Testing eleven moments of four fermion modes

The c are fermion operators, and n = c†c. Does any state have these means?
  (a) ⟨n₁⟩ = 0.3, ⟨n₂⟩ = 0.3, ⟨n₁n₂⟩ = 0.05, ⟨n₁n₃⟩ = 0.2, ⟨n₁n₄⟩ = 0.05, ⟨n₂n₃⟩ = 0.05, ⟨n₃n₄⟩ = 0.45, ⟨n₁c†₂c₃⟩ = −0.1, ⟨n₂c†₁c₄⟩ = −0.1, ⟨n₄c†₁c₃⟩ = −0.05, ⟨c†₁c†₃c₄c₂⟩ = 0.3
  (b) ⟨n₁⟩ = 0.1, ⟨n₂⟩ = 0.8, ⟨n₁n₂⟩ = 0.1, ⟨n₁n₃⟩ = 0, ⟨n₁n₄⟩ = 0, ⟨n₂n₃⟩ = 0.4, ⟨n₃n₄⟩ = 0.1, ⟨n₁c†₂c₃⟩ = −0.2, ⟨n₂c†₁c₄⟩ = 0.2, ⟨n₄c†₁c₃⟩ = 0, ⟨c†₁c†₃c₄c₂⟩ = −0.1
  (c) ⟨n₁⟩ = 0.7, ⟨n₂⟩ = 0.3, ⟨n₁n₂⟩ = 0.05, ⟨n₁n₃⟩ = 0.2, ⟨n₁n₄⟩ = 0.45, ⟨n₂n₃⟩ = 0, ⟨n₃n₄⟩ = 0.15, ⟨n₁c†₂c₃⟩ = 0.2, ⟨n₂c†₁c₄⟩ = 0.15, ⟨n₄c†₁c₃⟩ = −0.15, ⟨c†₁c†₃c₄c₂⟩ = 0.4
  (d) ⟨n₁⟩ = 0.6, ⟨n₂⟩ = 0.1, ⟨n₁n₂⟩ = 0.1, ⟨n₁n₃⟩ = 0.4, ⟨n₁n₄⟩ = 0.1, ⟨n₂n₃⟩ = 0, ⟨n₃n₄⟩ = 0.4, ⟨n₁c†₂c₃⟩ = −0.2, ⟨n₂c†₁c₄⟩ = 0, ⟨n₄c†₁c₃⟩ = 0.2, ⟨c†₁c†₃c₄c₂⟩ = −0.2

(a) For A = x₁·n₁c₄ + x₂·c†₁c₄c₃ + x₃·n₂c₁ + x₄·c†₂c₃c₁ with real x, every state has ⟨A†A + AA†⟩ = xᵀMx ≥ 0 (the T2 condition). Here Mᵢⱼ is the real part of ⟨Oᵢ†Oⱼ + OⱼOᵢ†⟩, for the operators O in A. The given means are real, so the adjoint of each operator has the same mean:
  M₁₁ = ⟨n₁⟩; M₁₂ = −⟨n₄c†₁c₃⟩; M₁₃ = −⟨n₂c†₁c₄⟩; M₁₄ = ⟨c†₁c†₃c₄c₂⟩
  M₂₂ = ⟨n₁⟩ − ⟨n₁n₃⟩ − ⟨n₁n₄⟩ + ⟨n₃n₄⟩; M₂₃ = 0; M₂₄ = 0
  M₃₃ = ⟨n₂⟩; M₃₄ = ⟨n₁c†₂c₃⟩
  M₄₄ = ⟨n₂⟩ − ⟨n₁n₂⟩ + ⟨n₁n₃⟩ − ⟨n₂n₃⟩
With the given numbers, M = [[0.3, 0.05, 0.1, 0.3], [0.05, 0.5, 0, 0], [0.1, 0, 0.3, −0.1], [0.3, 0, −0.1, 0.4]]. No principal 2 × 2 minor is negative. Completing squares,
  20xᵀMx = (1/10)(x₁ + 10x₂)² + (2/3)(x₁ + 3x₃ − x₄)² + (2/33)(10x₁ + 11x₄)² − (91/110)x₁².

The squared forms are independent, so a negative coefficient makes xᵀMx negative for some x, and no state has these means. For example, A = 2n₁c₄ − n₂c₁ − 2c†₂c₃c₁ demands 4⟨n₁⟩ + 5⟨n₂⟩ − 4⟨n₁n₂⟩ + 4⟨n₁n₃⟩ − 4⟨n₂n₃⟩ + 4⟨n₁c†₂c₃⟩ + 4⟨n₂c†₁c₄⟩ − 8⟨c†₁c†₃c₄c₂⟩ ≥ 0, but 4·0.3 + 5·0.3 − 4·0.05 + 4·0.2 − 4·0.05 + 4·(−0.1) + 4·(−0.1) − 8·0.3 = −0.1.

(b) With the given numbers, M = [[0.1, 0, −0.2, −0.1], [0, 0.2, 0, 0], [−0.2, 0, 0.8, −0.2], [−0.1, 0, −0.2, 0.3]]. Completing squares,
  10xᵀMx = 2x₂² + (x₁ − 2x₃ − x₄)² + 4(x₃ − x₄)² − 2x₄².

No state has these means: A = 2n₁c₄ + n₂c₁ + c†₂c₃c₁ demands 4⟨n₁⟩ + 2⟨n₂⟩ − ⟨n₁n₂⟩ + ⟨n₁n₃⟩ − ⟨n₂n₃⟩ + 2⟨n₁c†₂c₃⟩ − 4⟨n₂c†₁c₄⟩ + 4⟨c†₁c†₃c₄c₂⟩ ≥ 0, but 4·0.1 + 2·0.8 − 0.1 − 0.4 + 2·(−0.2) − 4·0.2 + 4·(−0.1) = −0.1.

(c) With the given numbers, M = [[0.7, 0.15, −0.15, 0.4], [0.15, 0.2, 0, 0], [−0.15, 0, 0.3, 0.2], [0.4, 0, 0.2, 0.45]]. Completing squares,
  20xᵀMx = (1/4)(3x₁ + 4x₂)² + (1/6)(−3x₁ + 6x₃ + 4x₄)² + (1/57)(30x₁ + 19x₄)² − (421/76)x₁².

No state has these means: A = n₁c₄ + n₂c₁ − c†₂c₃c₁ demands ⟨n₁⟩ + 2⟨n₂⟩ − ⟨n₁n₂⟩ + ⟨n₁n₃⟩ − ⟨n₂n₃⟩ − 2⟨n₁c†₂c₃⟩ − 2⟨n₂c†₁c₄⟩ − 2⟨c†₁c†₃c₄c₂⟩ ≥ 0, but 0.7 + 2·0.3 − 0.05 + 0.2 − 2·0.2 − 2·0.15 − 2·0.4 = −0.05.

(d) With the given numbers, M = [[0.6, −0.2, 0, −0.2], [−0.2, 0.5, 0, 0], [0, 0, 0.1, −0.2], [−0.2, 0, −0.2, 0.4]]. Completing squares,
  10xᵀMx = (x₃ − 2x₄)² + (1/5)(−2x₁ + 5x₂)² + (2/65)(13x₁ − 5x₄)² − (10/13)x₄².

No state has these means: A = n₁c₄ + 3n₂c₁ + 2c†₂c₃c₁ demands ⟨n₁⟩ + 13⟨n₂⟩ − 4⟨n₁n₂⟩ + 4⟨n₁n₃⟩ − 4⟨n₂n₃⟩ + 12⟨n₁c†₂c₃⟩ − 6⟨n₂c†₁c₄⟩ + 4⟨c†₁c†₃c₄c₂⟩ ≥ 0, but 0.6 + 13·0.1 − 4·0.1 + 4·0.4 + 12·(−0.2) + 4·(−0.2) = −0.1.